Saturation field of competing exchange on the frustrated bilayer Lieb lattice, J = (0.5, −1, 0.6, 0.4)

Spins 1/2 sit on the infinite frustrated bilayer Lieb lattice. Its 2D cell has six sites (A1, A2, B1 to B4), and B1(0,−1) is B1 shifted by (0,−1) cells. Each cell's 19 bonds form four symmetry classes:
class 1, J₁ = 0.5: A1–B1, A1–B1(0,−1), A1–B4, A1–B4(−1,0), A2–B2, A2–B2(0,−1), A2–B3, A2–B3(−1,0) (in a layer, making separate nets)
class 2, J₂ = −1: A1–A2 (rungs, making dimers)
class 3, J₃ = 0.6: B1–B2, B3–B4 (rungs, making dimers)
class 4, J₄ = 0.4: A1–B2, A1–B2(0,−1), A1–B3, A1–B3(−1,0), A2–B1, A2–B1(0,−1), A2–B4, A2–B4(−1,0) (diagonals between the layers, making separate nets)
H = Σ J Sᵢ·Sⱼ − h Σ Sᶻᵢ counts each bond once, with ħ = 1. Bound h*, the least h at which the fully polarized state is a ground state.

Bounds are rounded outwards (lower ones down, upper ones up), and a tiny safety margin can shift even round values. Gaps come from the printed bounds.

Let p₁, p₂, p₃, p₄ average the singlet projector Π = 1/4 − S·S by class, and n average ν = 1/2 − Sᶻ. A cell's energy exceeds the polarized state's by −4p₁ + p₂ − 1.2 p₃ − 3.2 p₄ + 6hn. Since 0 ≤ Πᵢⱼ ≤ νᵢ + νⱼ, and the antiferromagnetic couplings sum to 3.6 at A1 and 2.4 at B1, h* ≤ 3.6.

Give a magnon, or one flipped spin, the amplitudes u = 2, 2, −1, −1, −1, −1 on A1, A2, B1, B2, B3, B4 in every cell. A bond's Π is then (Δu)²/2, and by class Σ(Δu)² is 8 × 3² = 72, 0, 0 and 8 × 3² = 72. So h* ≥ (0.5 × 72 + 0.4 × 72)/(2 × 12) = 27/10 = 2.7.

A search for compact bound states of two, three or four magnons found none that beats one magnon.

Spread the coefficients of −4p₁ + p₂ − 1.2 p₃ − 3.2 p₄ + 6hn over a cluster to make an operator W, perhaps with added terms whose weights cancel over equivalent places. If W ≥ 0, then summing its symmetry copies shows that no state lies below the polarized one, so h* ≤ h. Here is one of 10 clusters tried with tuned weights, the best trade-off of bound and simplicity in its size range:
I, a tetrahedron: A1, A2, B1, B2
The table has the best h at which a search by Newton's method certified each, to 0.001, with the number of free weights in brackets.
cluster | sites | equal weights | tuned weights | added pair terms | added three-site terms | gap relative to 2.700 | seconds
I | 4 | 2.701 | none free | none free | none free | 0.037% | 0.1

At h = 2.71, number the sites of I from 1 to 4 and share out these weights evenly:
Π, class 1, total −4: −4 over 1–3, 2–4
Π, class 2, total 1: 1 over 1–2
Π, class 3, total −1.2: −1.2 over 3–4
Π, class 4, total −3.2: −3.2 over 1–4, 2–3
ν, A sites, total 5.42: 5.42 over 1, 2
ν, B sites, total 10.84: 10.84 over 3, 4
With 1 to 4 flipped spins, W's lowest levels are 0.012, 1.1, 7.8, 16. Interval Cholesky factorization proves W ≥ 0.011 outside the polarized state, where it vanishes, so h* ≤ 2.71. The table's 2.701 comes from a separate certificate at that h, with equal weights.

The best upper bound is the table's entry for I with equal weights, whose certificate isn't printed. So 2.700 ≤ h* ≤ 2.701. The two sides are only 0.001 apart.